Closed-form bounds for tetracene in the Hubbard model

The molecule is C₁₈H₁₂, with the SMILES c1ccc2cc3cc4ccccc4cc3cc2c1. Its 18 carbons, numbered in that order, have one π orbital each, and the 21 bonds are 1–2–…–18, 1–18, 4–17, 6–15 and 8–13. The Hamiltonian is H = −t Σ hᵢⱼ + U Σ nᵢ↑nᵢ↓, where hᵢⱼ = Σσ (c†ᵢσ cⱼσ + h.c.) hops along a bond. Here t = 1 and U = 1, so energies are in units of t.

We bracket E₀, the lowest energy of this finite lattice model with 18 π electrons, from the bond graph and its spectrum. Working figures are rounded, while bounds come from interval arithmetic.

Bounds are rounded outwards (lower ones down, upper ones up), and working figures to the nearest. Gaps and percentages come from the printed bounds, and a percentage after “at least” is rounded down.

The graph is bipartite, with the nine atoms 1, 3, 5, 7, 9, 11, 13, 15 and 17 on one sublattice and nine on the other, so by Lieb's theorem the ground state has spin 0. Its adjacency matrix A has no zero eigenvalues, and the eigenvalues are ±x, where y = x² solves y⁹ − 21y⁸ + 180y⁷ − 822y⁶ + 2192y⁵ − 3510y⁴ + 3321y³ − 1731y² + 415y − 25 = 0. So x = 2.4667, 2.1935, 1.7775, 1.4667, 1.2950, 1.1935, 1, 0.7775 and 0.2950. Dropping the repulsion gives E₀ ≥ −2Σx ≥ −24.931.

At half filling the repulsion equals 0.5Σ(nᵢ − 1)². Give each atom all of its repulsion and half of each hop. Its d neighbours act as one orbital with hopping √d/2, so that star's lowest energy is 0.25 − √(0.0625 + d). With 12 of degree 2 and six of degree 3, E₀ ≥ −12×1.1862 − 6×1.5000 = −23.2344.

Langer and Mattis's bound splits H − 4.5 by spin, into two copies of Tσ + 0.25Σsᵢ(nᵢσ − ½), where Tσ is one spin's hopping and sᵢ = 2nᵢ,−σ − 1 = ±1 is conserved. With s the diagonal matrix of those signs, each is at least −½tr√(A² + 0.0625 − 0.25(As + sA)). Changing sign on one sublattice reverses only the last term, so by concavity it can be dropped:
E₀ ≥ 4.5 − tr√(A² + 0.0625) ≈ 4.5 − 2(2.4793 + 2.2077 + 1.7950 + 1.4879 + 1.3189 + 1.2194 + 1.0308 + 0.8167 + 0.3867) = −20.9848, and the certified bound is E₀ ≥ −20.985.

Counting closed walks avoids the eigenvalues. From tr A² = 42, Jensen's inequality gives E₀ ≥ 4.5 − 18√(7/3 + 0.0625) ≥ −23.362. The graph has 21 bonds, 30 two-bond paths, 42 three-bond paths, six three-armed stars and four 6-cycles, so tr A⁴ = 2×21 + 4×30 = 162 and tr A⁶ = 2×21 + 12×30 + 6×42 + 12×6 + 12×4 = 774. The Gauss rule with these moments of y = x² has nodes at the roots of 16y² − 99y + 87, 1.0606 and 5.1269, with weights 12.3660 and 5.6340. It can only overestimate √(y + 0.0625), whose fourth derivative is negative, so E₀ ≥ −21.440, which recovers 81% of the 2.377 that Jensen lost.

From above, the free determinant has double occupancy 1/4 on each atom, so E₀ ≤ 4.5 − 2Σx ≤ −20.430.

The free determinant Φ can also be mixed with Σ(nᵢ↑ − ½)(nᵢ↓ − ½)Φ. Φ's bond orders pᵢⱼ = (sign A)ᵢⱼ are 0.581 (1–2), 0.741 (1–18), 0.530 (3–4), 0.618 (4–5), 0.475 (4–17), 0.584 (5–6) and 0.458 (6–15) up to symmetry. Before rounding, they have Σp⁴ = 3.067 over all pairs and Σp³ = 4.669 over bonds. By Wick's theorem the new state has norm² v = (18 + 2×3.067)/16 = 1.508, and lies (24.931 + 2×4.669)/(4v) = 5.681 above Φ. This two-state mixture has about −20.431 + 2.8405 − √(2.8405² + v), and gives E₀ ≤ −20.685.

With the two-state mixture, −20.985 ≤ E₀ ≤ −20.685, a gap of 1.5% of that state's binding energy from separate atoms. A matrix-product state of bond dimension 200 reaches −20.725, so at least 13% of that gap is on the upper side. Redoing the closed-form constructions at other U gives:

U | E₀ ≥ | ≤ free determinant | ≤ two-state mixture | gap to the best of these
0.25 | −23.843 | −23.805 | −23.822 | 0.088%
0.5 | −22.826 | −22.680 | −22.746 | 0.35%
2 | −17.936 | −15.930 | −16.845 | 6.5%
3 | −15.531 | −11.430 | −13.242 | 17%
4 | −13.608 | −6.930 | −9.765 | 39%